The Neumann gap of a polyomino of 23 squares

· · · · · A · · ·
· · · · · B C · ·
· · D · · E F G ·
· · H I J K L M N
O P Q R · S T U V
W · · · · · · · ·

With ∂ψ/∂n = 0 on the boundary of these 23 unit squares, the continuum −∇² has λ₁ = 0. Bound λ₂. Where does the comparison with a graph lose?

Bounds are rounded outwards (lower ones down, upper ones up). Widths come from the printed bounds.

Let m be the mean of ψ on a square. Over adjacent pairs, Σ(m − m′)² ≤ ∫|∇ψ|², and the variance within the squares is at most ∫|∇ψ|²/π². Adding the variances between and within them gives 1/λ₂ ≤ 1/a + 1/π², where a is the gap of the squares' graph Laplacian.

Dropping CF, FL, GM, QR, ST, TU and UV leaves a tree. Join every pair of squares by its path. By Cauchy–Schwarz, 23/a is at most the largest total length of the paths through one link.

link | smaller side | sizes | each side's summed distances to it | total length
JK | DHIJOPQRW | 9, 14 | 26, 30 | 9×14 + 14×26 + 9×30 = 760
IJ | DHIOPQRW | 8, 15 | 18, 44 | 8×15 + 15×18 + 8×44 = 742
HI | DHOPQW | 6, 17 | 11, 60 | 6×17 + 17×11 + 6×60 = 649
KL | LMNTUV | 6, 17 | 9, 50 | 6×17 + 17×9 + 6×50 = 555
EK | ABCEFG | 6, 17 | 8, 51 | 6×17 + 17×8 + 6×51 = 544
HQ | OPQW | 4, 19 | 6, 78 | 4×19 + 19×6 + 4×78 = 502
LM | MNUV | 4, 19 | 4, 68 | 4×19 + 19×4 + 4×68 = 424
PQ | OPW | 3, 20 | 3, 97 | 3×20 + 20×3 + 3×97 = 411
BE | ABC | 3, 20 | 2, 71 | 3×20 + 20×2 + 3×71 = 313
OP | OW | 2, 21 | 1, 117 | 2×21 + 21×1 + 2×117 = 297
MN | NV | 2, 21 | 1, 88 | 2×21 + 21×1 + 2×88 = 239
EF | FG | 2, 21 | 1, 73 | 2×21 + 21×1 + 2×73 = 209
OW | W | 1, 22 | 0, 138 | 22 + 138 = 160
NV | V | 1, 22 | 0, 109 | 22 + 109 = 131
FG | G | 1, 22 | 0, 94 | 22 + 94 = 116
AB | A | 1, 22 | 0, 92 | 22 + 92 = 114
BC | C | 1, 22 | 0, 92 | 22 + 92 = 114
MU | U | 1, 22 | 0, 90 | 22 + 90 = 112
DH | D | 1, 22 | 0, 87 | 22 + 87 = 109
IR | R | 1, 22 | 0, 76 | 22 + 76 = 98
LT | T | 1, 22 | 0, 75 | 22 + 75 = 97
KS | S | 1, 22 | 0, 64 | 22 + 64 = 86

So a ≥ 23/760 and λ₂ ≥ 0.0301. The full Laplacian has the diagonal (1, 3, 2, 1, 3, 4, 2, 3, 3, 2, 4, 4, 4, 2, 2, 2, 3, 2, 2, 3, 3, 2, 1). With 0.0589 taken off it, the pivots are 0.941, 1.88, 1.41, 0.941, 2.21, 2.37, 1.52, 1.88, 2.41, 1.53, 2.62, 2.72, 2.59, 1.55, 1.94, 1.43, 1.55, 0.278, 1.26, 0.972, 0.151, −16.8, 0.00041. Only V's is negative, so a > 0.0589 and λ₂ ≥ 0.0585. From above, try a bilinear ψ with these corner values:

  ·   ·   ·   ·   · −10 −10   ·   ·   ·
  ·   ·   ·   ·   ·  −9  −9  −9   ·   ·
  ·   ·  13  13   ·  −8  −8  −9  −9   ·
  ·   ·  13  12   5  −3  −7  −9 −10 −10
 20  19  15  12   7  −3  −7  −9 −10 −10
 21  20  16  12  11  −6  −7  −9 −10 −10
 21  21   ·   ·   ·   ·   ·   ·   ·   ·

Summed from A to W, ∫|∇ψ|² = (6 + 6 + 4 + 4 + 94 + 16 + 4 + 34 + 226 + 496 + 96 + 24 + 6 + 0 + 12 + 102 + 76 + 94 + 60 + 24 + 6 + 0 + 4)/6 = 697/3, ∫ψ² = (3252 + 2604 + 2758 + 5854 + 1564 + 2458 + 3082 + 6100 + 3028 + 328 + 948 + 2316 + 3252 + 3600 + 14406 + 11076 + 6844 + 4012 + 1218 + 2316 + 3252 + 3600 + 15502)/36 = 51685/18 and ∫ψ = 9/4. Without its mean, ψ gives λ₂ ≤ 0.0810. On triangles of diameter h, Crouzeix–Raviart elements with Liu's correction, and conforming linear ones, give these lower and upper bounds:

h | edges | lower | upper | width/upper | time
1 | 155 | 0.0645 | 0.0811 | 20% | 10 ms
1/2 | 586 | 0.0687 | 0.0755 | 9.0% | 20 ms
1/4 | 2276 | 0.0705 | 0.0733 | 3.8% | 50 ms
1/8 | 8968 | 0.0713 | 0.0725 | 1.7% | 0.4 s (also bounding λ₃ to λ₆)

Test each step on an accurate normalized trial state, of energy 0.07187 (uncertified). Its Σ(m − m′)² is 0.060024, which is 84% of that energy. Its means carry 99.457% of the norm, and their Rayleigh quotient on the graph is 0.0604, against a ≈ 0.0590. The largest jumps in m are 0.14 at IJ, 0.13 at JK, 0.070 at HI and 0.067 at PQ.